Slowest relaxation of exchange of single quanta between equally spaced levels

N particles react by
A + C ⇌ 2B, k = 3 forward, 3 back
A + D ⇌ B + C, k = 9 forward, 3 back
A + E ⇌ B + D, k = 2 forward, 4 back
B + D ⇌ 2C, k = 9 forward, 3 back
B + E ⇌ C + D, k = 2 forward, 4 back
C + E ⇌ 2D, k = 3 forward, 18 back
at rates k·nn′/N, or k·n(n − 1)/N for like reactants. Bound the master equation's least nonzero decay rate Δ, over all compositions, as N → ∞.

All bounds are rounded outwards (lower ones down, upper ones up). The percentage width comes from the printed bounds.

Write dp/dt = −Hp/N. Detailed balance holds at A:B:C:D:E = 3:3:3:1:2, so H is similar to a sum of positive terms hᵢⱼ, one for each pair of particles. It conserves n(B) + 2n(C) + 3n(D) + 4n(E). Two particles: H = [[3,−6], [−3,6]] on AC,BB; H = [[9,−3], [−9,3]] on AD,BC; H = [[2,−4,0], [−2,13,−6], [0,−9,6]] on AE,BD,CC; H = [[2,−4], [−2,4]] on BE,CD; H = [[3,−36], [−3,36]] on CE,DD; and H = 0 on any other pair. So a pair term has norm 39.

Upper bounds. The fractions obey a′ = −3ac − 9ad − 2ae + 3b² + 3bc + 4bd, b′ = 6ac + 9ad + 2ae − 6b² − 3bc − 13bd − 2be + 3c² + 4cd, c′ = −3ac + 9ad + 3b² − 3bc + 18bd + 2be − 6c² − 4cd − 3ce + 18d², d′ = −9ad + 2ae + 3bc − 13bd + 2be + 3c² − 4cd + 6ce − 36d², e′ = −2ae + 4bd − 2be + 4cd − 3ce + 18d². Near an equilibrium, linear observables are eigenfunctions up to an error of order 1/√N, so each nonzero eigenvalue x of the linearized dynamics is at least Δ. Among the species present, its matrix is minus the Jacobian. For absent species it is instead minus the rate matrix of one such particle in that background, which counts as lost when a reaction leaves two of them. A search for equilibria with low x gave these examples. By composition A:B:C:D:E,
1:0:0:0:0 has [[0,0,0,0,0], [0,0,0,0,0], [0,0,3,0,0], [0,0,0,9,0], [0,0,0,0,2]], x²(x − 2)(x − 3)(x − 9) = 0, so Δ ≤ 2.
0:0:0:0:1 has [[2,0,0,0,0], [0,2,0,0,0], [0,0,3,0,0], [0,0,0,0,0], [0,0,0,0,0]], x²(x − 2)²(x − 3) = 0, so Δ ≤ 2.
1944:324:54:3:1 has [[191,−2118,4860,16200,3888], [−353,4091,−11028,−13500,−3240], [135,−1838,7467,−23220,−486], [25,−125,−1290,22140,−4860], [2,−10,−9,−1620,4698]]/2326, so Δ ≤ 1.897.
3:3:3:1:2 has [[22,−31,0,15,6], [−31,62,−31,0,0], [0,−31,64,−105,3], [5,0,−35,150,−30], [4,0,2,−60,21]]/12, x²(36x³ − 957x² + 6924x − 13175) = 0, so Δ ≤ 3.021.
3:6:12:8:32 has [[172,−104,−9,3,6], [−208,276,−104,3,6], [−36,−208,299,−375,24], [8,4,−250,729,−90], [64,32,64,−360,54]]/61, x²(226981x³ − 5693130x² + 38662105x − 71005470) = 0, so Δ ≤ 3.013.

Lower bounds. H² sums products of pair terms that coincide (≥ 0), share one particle (T) or are disjoint (R ≥ 0). If T + tR ≥ κH for n particles and some fixed t, averaging over the n-subsets of N particles gives T + tR(n − 3)/(N − 3) ≥ κH(N − 2)/(n − 2). For large N the left side is at most H², so Δ ≥ κ/(n − 2). For n = 3, κ is the least generalized eigenvalue away from the zero mode. On the classes of connected states on which H acts, leaving out repeated spectra:
AAC,ABB: H = [[6,−6], [−6,6]], T = [[18,−18], [−18,18]], κ = 3
AAD,ABC,BBB: H = [[18,−3,0], [−18,6,−18], [0,−3,18]], T = [[162,−36,54], [−216,81,−270], [54,−45,216]], κ² − 21κ + 99 = 0, κ = (21 − 3√5)/2
AAE,ABD,ACC,BBC: H = [[4,−4,0,0], [−4,22,−6,−6], [0,−9,12,−6], [0,−9,−6,12]], T = [[8,−44,0,24], [−44,269,−54,−96], [0,−81,90,−36], [36,−144,−36,108]], κ³ − 20κ² + 90κ + 24 = 0, κ = −0.2523
ABE,ACD,BBD,BCC: H = [[4,−4,−8,0], [−2,16,−6,−6], [−2,−3,32,−6], [0,−9,−18,12]], T = [[16,−32,−144,48], [−16,177,−110,−60], [−36,−55,650,−132], [36,−90,−396,144]], 19κ³ − 610κ² + 4700κ − 3336 = 0, κ = 0.7885
ACE,ADD,BBE,BCD,CCC: H = [[8,−36,−6,−4,0], [−3,54,0,−3,0], [−3,0,10,−4,0], [−2,−18,−4,20,−18], [0,0,0,−9,18]], T = [[42,−756,−38,80,0], [−63,1458,30,−174,54], [−19,180,56,−84,72], [40,−1044,−84,349,−342], [0,162,36,−171,216]], 7κ⁴ − 331κ³ + 3966κ² − 10651κ − 273 = 0, κ = −0.02539
ADE,BCE,BDD,CCD: H = [[11,−3,−8,0], [−9,8,−36,−8], [−2,−3,62,−6], [0,−2,−18,14]], T = [[44,3,−356,48], [9,50,−900,88], [−89,−75,2210,−318], [36,22,−954,182]], 113κ³ − 4897κ² + 27341κ − 40485 = 0, κ = 2.744
AEE,BDE,CCE,CDD: H = [[4,−4,0,0], [−4,15,−6,−8], [0,−9,12,−36], [0,−2,−6,44]], T = [[8,−16,0,32], [−16,68,0,−208], [0,0,90,−540], [8,−52,−90,716]], 13κ³ − 279κ² + 1134κ − 1080 = 0, κ = 1.408
BEE,CDE,DDD: H = [[4,−4,0], [−4,7,−108], [0,−3,108]], T = [[8,−20,432], [−20,248,−8208], [12,−228,7776]], κ² − 74κ + 132 = 0, κ = 37 − √1237
That proves nothing.
For n = 4, t = 1, κ is the least generalized eigenvalue away from the zero mode. On the worst classes of connected states on which H acts, leaving out repeated spectra:
AAAE,AABD,AACC,ABBC,BBBB: H = [[6,−4,0,0,0], [−6,31,−6,−6,0], [0,−9,18,−6,0], [0,−18,−12,15,−36], [0,0,0,−3,36]], T + R = [[24,−88,0,24,0], [−132,700,−108,−168,216], [0,−162,252,−90,216], [108,−504,−180,360,−1512], [0,54,36,−126,1080]], 4κ⁴ − 271κ³ + 5808κ² − 40968κ + 33696 = 0, κ = 0.9431
AACE,AADD,ABBE,ABCD,ACCC,BBBD,BBCC: H = [[13,−36,−6,−4,0,0,0], [−3,72,0,−3,0,0,0], [−6,0,12,−4,0,−12,0], [−4,−36,−4,32,−18,−18,−12], [0,0,0,−9,27,0,−6], [0,0,−2,−3,0,57,−6], [0,0,0,−9,−9,−27,24]], T + R = [[134,−1512,−80,12,0,144,48], [−126,3564,30,−264,54,54,36], [−80,360,130,−92,72,−576,96], [12,−3168,−92,1062,−612,−1068,−312], [0,324,36,−306,594,324,−144], [24,108,−96,−178,108,2634,−336], [36,324,72,−234,−216,−1512,612]], κ = 1.371
So Δ ≥ 0.471.

Lower bounds on Δ as n grows. Knabe's version uses only the n-particle gap ε and the pair term's norm, and the other columns are κ/(n − 2):
n | largest matrix | gap ε of H ≥ | Knabe (ε − 39)/(n − 2) | t = 0 | t = 1 | t = 100 | seconds
3 | 5 | 4.338 | none | fails (≈ −0.25) | fails (≈ −0.25) | fails (≈ −0.25) | 0.03
4 | 8 | 5.95 | none | 0.464 | 0.471 | 0.487 | 0.1
5 | 12 | 7.684 | none | 0.818 | 0.824 | 0.834 | 0.1
7 | 24 | 10.87 | none | 1.18 | 1.18 | 1.19 | 0.2
10 | 55 | 15.74 | none | 1.42 | 1.44 | 1.44 | 0.5
15 | 150 | 24 | none | 1.53 | 1.54 | 1.55 | 2

So 1.55 ≤ Δ ≤ 1.897, a width of 18% of the upper bound. A worst state (uncertified) at n = 15, t = 100 has mean composition 5:1:1:2:91%, against 84:14:2:<1:<1% for the best equilibrium above.